Quantum Max Cut on a 4-regular graph with 10 vertices and 20 edges

On 10 qubits, hᵢⱼ = (1 − SWAPᵢⱼ)/2 projects on a singlet. Bound the top eigenvalue λ of Σ hᵢⱼ over the 20 edges 1–2, 1–6, 1–8, 1–10, 2–3, 2–4, 2–5, 3–4, 3–6, 3–9, 4–5, 4–7, 5–6, 5–9, 6–7, 7–8, 7–10, 8–9, 8–10, 9–10.

Bounds are rounded outwards (lower ones down, upper ones up). Percentages come from the printed bounds, and the share of λ that the matching achieves is rounded down.

Any state's score bounds λ from below. A maximum cut, {1,3,5,7,10} | {2,4,6,8,9}, misses 1–10, 2–4, 7–10, 8–9, and scores 16/2 as a product state. Singlets on the matching 1–6, 2–5, 3–9, 4–7, 8–10 leave 1/4 on the other edges, and score 5 + 15/4 = 8.75.

From above, a star of d edges has Σh ≤ (d+1)/2, so the positive parts of 2⟨h⟩ − 1 form a fractional matching. Its dual, yᵢ + yⱼ ≥ 1 with y = 1/2 on every vertex, gives λ ≤ (20 + 5)/2 = 12.5.

Squares of Hermitian operators are nonnegative, and expand by h² = h and {hᵢⱼ, hᵢₖ} = (hᵢⱼ + hᵢₖ − hⱼₖ)/2. Images are under the 8 symmetries generated by (3 5), (8 10) and (1 7)(2 4).
  (9 − 4(h₁,₂ + h₁,₈ + h₁,₁₀) − 3h₁,₆)² = 81 − 34(h₁,₂ + h₁,₈ + h₁,₁₀) − 27h₁,₆ − 6(h₂,₆ + h₆,₈ + h₆,₁₀) − 8(h₂,₈ + h₂,₁₀ + h₈,₁₀), weight 9, 2 images
  (9 − 4(h₂,₃ + h₃,₄ + h₃,₆) − 3h₃,₉)² = 81 − 34(h₂,₃ + h₃,₄ + h₃,₆) − 27h₃,₉ − 8(h₂,₄ + h₂,₆ + h₄,₆) − 6(h₂,₉ + h₄,₉ + h₆,₉), weight 6, 2 images
  (4 − (h₁,₆ + h₆,₇) − 2(h₃,₆ + h₅,₆))² = 16 − 4.5(h₁,₆ + h₆,₇) − 8(h₃,₆ + h₅,₆) − (h₁,₃ + h₁,₅ + h₃,₇ + h₅,₇) − 0.5h₁,₇ − 2h₃,₅, weight 13
  (6 − 2(h₃,₉ + h₅,₉) − 3(h₈,₉ + h₉,₁₀))² = 36 − 12(h₃,₉ + h₅,₉) − 16.5(h₈,₉ + h₉,₁₀) − 2h₃,₅ − 3(h₃,₈ + h₃,₁₀ + h₅,₈ + h₅,₁₀) − 4.5h₈,₁₀, weight 12
  (3 − 2(h₂,₃ + h₂,₄ + h₃,₄))² = 9 − 6(h₂,₃ + h₂,₄ + h₃,₄), weight 17, 2 images
  (3 − 2(h₈,₉ + h₈,₁₀ + h₉,₁₀))² = 9 − 6(h₈,₉ + h₈,₁₀ + h₉,₁₀), weight 18
The weighted sum is ≥ 0, with constant 2×9×81 + 2×6×81 + 13×16 + 12×36 + 2×17×9 + 18×9 = 3538. Dropping non-edges, each coefficient of −h should reach 306:
  1–2, 4–7: 9×34 = 306
  1–6, 6–7: 9×27 + 13×4.5 = 301.5, short by 4.5 each
  1–8, 1–10, 7–8, 7–10: 9×34 = 306
  2–3, 2–5, 3–4, 4–5: 6×34 + 17×6 = 306
  2–4: 2×6×8 + 2×17×6 = 300, short by 6
  3–6, 5–6: 6×34 + 13×8 = 308
  3–9, 5–9: 6×27 + 12×12 = 306
  8–9, 9–10: 12×16.5 + 18×6 = 306
  8–10: 2×9×8 + 12×4.5 + 18×6 = 306
Since h ≤ 1, λ ≤ (3538 + 15)/306 < 11.6112.

Diagonalization certifies 10.57986 ≤ λ ≤ 10.57987. Measured from the lower end, the stars are 18% off and these squares 9.7%. At level k of a hierarchy, a semidefinite program finds the best sum of squares of degree-k polynomials in Paulis or swaps:
  Pauli level 1 (20 moments): λ ≤ 14.9109, 41% off
  swap level 1 (188 moments): λ ≤ 10.7518, 1.6% off
  Pauli level 2 (188 moments, 0.1 s): λ ≤ 10.6189, 0.37% off
  swap level 1 plus products of two edges (672 moments, 1 s): λ ≤ 10.57987, <0.001% off

Uncertified ⟨h⟩ at swap level 1 (in brackets, the top eigenstate), for one edge of each symmetry class: 0.63 (0.56) on 1–2, 0.58 (0.60) on 1–6, 0.54 (0.57) on 1–8, 0.62 (0.68) on 2–3, 0.13 (0.02) on 2–4, 0.60 (0.60) on 3–6, 0.47 (0.28) on 3–9, 0.61 (0.74) on 8–9, 0.23 (0.00) on 8–10. The relaxation puts 12.023 on the 36 pairs within {1,2,3,5…10}, where a total spin ≥ 1/2 allows (9 − 1)(9 + 3)/8 = 12. That constraint with its symmetry images gives 10.7496, closing 1% of the gap.

Total spin 5 scores 0. For each lower total spin S, the top eigenvalue, and its bound from swap level 1 with ⟨hS²⟩ = S(S+1)⟨h⟩ imposed:
  S = 4, irrep [9,1], dimension 10 − 1 = 9: 3.521; bound 3.534
  S = 3, irrep [8,2], dimension 45 − 10 = 35: 6.367; bound 6.557
  S = 2, irrep [7,3], dimension 120 − 45 = 75: 8.558; bound 8.802
  S = 1, irrep [6,4], dimension 210 − 120 = 90: 10.075; bound 10.251
  S = 0, irrep [5,5], dimension 252 − 210 = 42: 10.580; bound 10.715
Only S = 0 has a bound reaching λ.

By the printed squares alone, the matching achieves 8.75/11.6112 ≥ 75.3% of λ.